One- and two-photon Jaynes–Cummings model: lowest level of a sector

A doublet (σz = ±1, σ₊ = σ₋† = |↑⟩⟨↓|) couples to an untruncated oscillator a. In units of a's quantum,
H = a†a + 2.5σz + 0.6(a²σ₊ + a†²σ₋) + (aσ₊ + a†σ₋).
Enclose the lowest energy E among the states that H connects to |1,↓⟩ (one quantum).

Bounds are rounded outwards (lower ones down, upper ones up). Gaps, misses and percentage errors come from the printed numbers.

a²σ₊ annihilates |1,↓⟩, and aσ₊ and a†²σ₋ alternately generate |1,↓⟩, |0,↑⟩, |2,↓⟩, |1,↑⟩, |3,↓⟩, …. In this chain d(n) = ⟨n|H|n⟩ and β(n) = ⟨n−1|H|n⟩², counting sites from 0.
|j+1,↓⟩: d(2j) = (j+1) − 2.5 = j − 1.5, β(2j) = 0.36j(j+1).
|j,↑⟩: d(2j+1) = j + 2.5, β(2j+1) = j+1.
Thus d = −1.5, 2.5, −0.5, 3.5, 0.5, 4.5, 1.5, 5.5, … and β = 0, 1, 0.72, 2, 2.16, 3, 4.32, 4, ….

For any weight q > 0, a link can lower the energy by at most qψ(n)² + (β/q)ψ(n−1)², by a completed square. So H ≥ diag R, with R(n) = d(n) − q(n) − β(n+1)/q(n+1) and q(0) = 0. The weights q(2j) = 0.75(j+1) and q(2j+1) = 0.5(j+1) give, for n ≥ 1,
R(2j) = j − 1.5 − 0.75(j+1) − 2 = 0.25j − 4.25,
R(2j+1) = j + 2.5 − 0.5(j+1) − 0.48(j+1) = 0.02j + 1.52.
So R = −3.5, 1.52, −4, 1.54, −3.75, … and E ≥ R(2) = −4.

Now keep sites 0 to 14 exact. For the tail, q(2j) = 0.64(j+1) and q(2j+1) = 0.4(j+1) give, for n ≥ 1,
R(2j) = j − 1.5 − 0.64(j+1) − 2.5 = 0.36j − 4.64,
R(2j+1) = j + 2.5 − 0.4(j+1) − 0.5625(j+1) = 0.0375j + 1.5375.
Beyond site 14, R(n) ≥ R(16) = −1.76 ≥ x = −1.7954, so there the pivots of H − x, eliminated inwards by p(n) = d(n) − x − β(n+1)/p(n+1), are at least q(n). From q(15) = 3.2, rounding down:
p(14): 7.2954 − 8/3.2 → 4.7954
p(13): 10.2954 − 20.16/4.7954 → 6.0913
p(12): 6.2954 − 7/6.0913 → 5.1462
p(11): 9.2954 − 15.12/5.1462 → 6.3573
p(10): 5.2954 − 6/6.3573 → 4.3516
p(9): 8.2954 − 10.8/4.3516 → 5.8135
p(8): 4.2954 − 5/5.8135 → 3.4353
p(7): 7.2954 − 7.2/3.4353 → 5.1995
p(6): 3.2954 − 4/5.1995 → 2.526
p(5): 6.2954 − 4.32/2.526 → 4.5851
p(4): 2.2954 − 3/4.5851 → 1.6411
p(3): 5.2954 − 2.16/1.6411 → 3.9792
p(2): 1.2954 − 2/3.9792 → 0.7927
p(1): 4.2954 − 0.72/0.7927 → 3.3871
p(0): 0.2954 − 1/3.3871 → 0.0001
All are positive, so E ≥ −1.7954. The state ψ = (200, −59, 63, −22, 20, −8, 6, −2, 2, −1, 1) has Σψ² = 48444 and Σdψ² = −60000 + 8702.5 − 1984.5 + 1694 + 200 + 288 + 54 + 22 + 10 + 6.5 + 3.5 = −51004, and the links subtract 2(11800√1 + 3717√0.72 + 1386√2 + 440√2.16 + 160√3 + 48√4.32 + 12√4 + 4√7.2 + 2√5 + 1√10.8) ≥ 35960.2, so ⟨H⟩ ≤ (−51004 − 35960.2)/48444 ≤ −1.7951.

The coupling lowers the level by S = d(0) − E ≈ 0.295. Each row is a separate certificate, whose pivots keep more digits than the worked ones.
last site kept | lower (pivots) | upper (chain cut there) | gap/S | time
1 | −4.28 (tail) | −1.73 | 8.6 | 3 ms
3 | −3.92 (tail) | −1.78 | 7.3 | 4 ms
5 | −3.56 (tail) | −1.79 | 6.0 | 3 ms
8 | −2.84 (tail) | −1.79 | 3.6 | 3 ms
12 | −2.12 (tail) | −1.79 | 1.1 | 3 ms
15 | −1.795257849 | −1.795257833 | 5.4e-8 | 4 ms
(tail): set by the least R further out.

The bound −4 misses by 747% of S, of which 40% is ⟨R⟩ − R(2) and 60% the dropped squares. Uncertified, ⟨a†a⟩ ≈ 1.03 and ⟨σz⟩ ≈ −0.833.

Second-order perturbation theory about site 0 gives −1.5 − 1/4 ≈ −1.7500, which is too high by 15% of S. Fourth order adds (1/4²)(1/4 − 0.72/1) ≈ −0.0294, and the sum, −1.7794, is too high by 5.4% of S.